Building a superpotential for a Coulomb potential with an exponential well, one function at a time

In the continuum in three dimensions, H = −½∇² + V(r) in atomic units, with V(r) = −1/r − 8e^(−0.25r). Bound the lowest level E with ℓ = 0 and with ℓ = 1 by factorizing H. Errors are relative to the binding energy.

Bounds are rounded outwards (lower ones down, upper ones up). Errors come from the printed numbers, unless stated otherwise.

For ℓ = 0 and any φ(r), let A = d/dr − 1/r + φ. On reduced radial functions H = ½A†A + L, where L = V + ½(φ′ + 2φ/r − φ²), so E ≥ inf L (Barta), as A†A ≥ 0. If the solution of Au = 0 has a finite norm and energy, it gives the upper bound ⟨L⟩. Maximizing inf L is a convex problem. Of 27 candidate terms, each step adds the one that does best and can be rounded and proved in interval arithmetic, with near ties going to the shorter formula. A few of the others, picked by rank, are compared with it, using unrounded and uncertified optima. The tables give each step's bounds, L at a few radii, and the time to round and prove the lower bound. Errors are measured from the middle of the node count's interval.

1. Alone, a constant leaves an error of 5.8%. Using 1/(2 + r) instead would make it 1.8 times as large, and using e^(−0.5r) instead would make it 2.0 times as large. With φ = 1.6, L = 0.6/r − 1.28 − 8e^(−0.25r) ≥ −7.17, tightest at r ≈ 0.59. Here u = r exp(−1.6r).
2. Adding e^(−0.5r) removes 99% of the error. That gain would be 98% as large with r/√(4 + r²), 85% with r e^(−0.25r²) and under 1% with 1/r. With φ = 3.14 − 2.1173e^(−0.5r), L = 2.14/r − 4.9298 − 8e^(−0.25r) − 2.1173e^(−0.5r)/r + 7.177647e^(−0.5r) − 2.241479645e^(−r) ≥ −6.7782, tightest at r ≈ 0.40 and 1.4. Here u = r exp(−3.14r − 4.2346e^(−0.5r)).
3. Adding r/(0.25 + r²) removes 72% of the error. That gain would be 98% as large with r e^(−2r), 79% with 1/(0.5 + r) and under 1% with 1/r. With φ = 3.138 − 2.1364e^(−0.5r) + 0.0141r/(0.25 + r²), L = 2.138/r − 4.923522 − 8e^(−0.25r) − 2.1364e^(−0.5r)/r + 7.2381232e^(−0.5r) + 0.02115/(0.25 + r²) − 0.0442458r/(0.25 + r²) − 2.28210248e^(−r) + 0.03012324r e^(−0.5r)/(0.25 + r²) − 0.014199405r²/(0.25 + r²)² ≥ −6.775, tightest at r ≈ 0.48 and 1.3.
4. Adding r/√(4 + r²) removes 38% of the error. That gain would be 37% as large with r e^(−2r). With φ = 3.6 − 2.5993e^(−0.5r) + 0.0084r/(0.25 + r²) − 0.3936r/√(4 + r²), φ′ = 1.29965e^(−0.5r) − 0.0336(1 + 2r)(2r − 1)/(1 + 4r²)² − 1.5744/(4 + r²)^(3/2) and L ≥ −6.77454, tightest at r ≈ 0.079, 0.54 and 1.6.
5. Adding r e^(−4r²) removes 78% of the error. That gain would be 98% as large with r e^(−2r). With φ = 3.78 − 2.7793e^(−0.5r) + 0.00828r/(0.25 + r²) − 0.5512r/√(4 + r²) − 0.00826r e^(−4r²), φ′ = 1.38965e^(−0.5r) − 0.03312(1 + 2r)(2r − 1)/(1 + 4r²)² − 2.2048/(4 + r²)^(3/2) + 0.00826(8r² − 1)e^(−4r²) and L ≥ −6.77395, tightest at r ≈ 0.46, 0.87 and 1.7.

A validated node count gives −6.77378041 < E < −6.77378040.
step | lower | error | upper | error | L(0.1) | L(0.4) | L(0.76) | L(1.2) | L(2) | time
1 | −7.17 | 5.8% | −6.703 | 1.0% | −3.08 | −7.02 | −7.11 | −6.71 | −5.83 | 6 ms
2 | −6.7782 | 0.065% | −6.7737706 | 0.00014% | −6.673 | −6.7782 | −6.7746 | −6.7773 | −6.7643 | 30 ms
3 | −6.775 | 0.018% | −6.7737740 | 0.000095% | −6.7746 | −6.7748 | −6.7739 | −6.7748 | −6.7596 | 80 ms
4 | −6.77454 | 0.011% | −6.77377958 | 0.000012% | −6.77423 | −6.77404 | −6.77395 | −6.77373 | −6.77119 | 0.1 s
5 | −6.77395 | 0.0025% | −6.77378007 | 4.9×10⁻⁶% | −6.77393 | −6.77392 | −6.77392 | −6.77373 | −6.77283 | 0.2 s

Refitting without one term multiplies the final unrounded error by 39 (a constant), 29 (e^(−0.5r)), 11 (r/(0.25 + r²)), 6.9 (r/√(4 + r²)) and 4.5 (r e^(−4r²)). At step 2 the dual optimum (uncertified), the lowest-energy distribution that these terms can't rule out, puts probabilities 0.586 and 0.414 at r ≈ 0.420 and 1.37. Its ⟨r⟩ ≈ 0.813 and ⟨V⟩ ≈ −8.27 compare with the true 0.815 and −8.26.

For ℓ = 1, L = V + ½(φ′ + 4φ/r − φ²).

1. Alone, a constant leaves an error of 6.0%. Using 1/(5 + r) instead would make it 1.4 times as large, and using e^(−0.2r) instead would make it 1.5 times as large. With φ = 1.6, L = 2.2/r − 1.28 − 8e^(−0.25r) ≥ −5.38, tightest at r ≈ 1.2. Here u = r² exp(−1.6r).
2. Adding r e^(−0.2r) removes 98% of the error. That gain would be about as large with e^(−0.5r). With φ = 0.57 + 1.013r e^(−0.2r), L = 0.14/r − 0.16245 + 2.5325e^(−0.2r) − 0.67871r e^(−0.2r) − 8e^(−0.25r) − 0.5130845r²e^(−0.4r) ≥ −5.0804, tightest at r ≈ 0.80 and 1.8. Here u = r² exp(−0.57r + 25.325e^(−0.2r) + 5.065r e^(−0.2r)).
3. Adding r e^(−r²) removes 45% of the error. That gain would be 79% as large with r e^(−2r). With φ = 0.53 + 1.043r e^(−0.2r) + 0.038r e^(−r²), L = 0.06/r − 0.14045 + 2.6075e^(−0.2r) − 0.65709r e^(−0.2r) − 8e^(−0.25r) − 0.5439245r²e^(−0.4r) + 0.095e^(−r²) − 0.02014r e^(−r²) − 0.038r²e^(−r²) − 0.039634r²e^(−r(0.2 + r)) − 0.000722r²e^(−2r²) ≥ −5.0782, tightest at r ≈ 0.53 and 1.6.

A validated node count gives −5.0755645 < E < −5.0755644.
step | lower | error | upper | error | L(0.4) | L(0.89) | L(1.4) | L(2) | L(3) | time
1 | −5.38 | 6.0% | −5.012 | 1.3% | −3.02 | −5.21 | −5.35 | −5.03 | −4.33 | 6 ms
2 | −5.0804 | 0.095% | −5.075469 | 0.0019% | −5.0339 | −5.0799 | −5.0785 | −5.0792 | −5.0131 | 30 ms
3 | −5.0782 | 0.052% | −5.075499 | 0.0013% | −5.0751 | −5.0768 | −5.0780 | −5.0771 | −5.0247 | 70 ms

At step 2 the dual optimum (uncertified), the lowest-energy distribution that these terms can't rule out, puts probabilities 0.36 and 0.64 at r ≈ 0.78 and 1.8. Its ⟨r⟩ ≈ 1.43 and ⟨V⟩ ≈ −6.45 compare with the true 1.44 and −6.45.

These factorizations alone put the excitation energy between 1.6955 and 1.6985.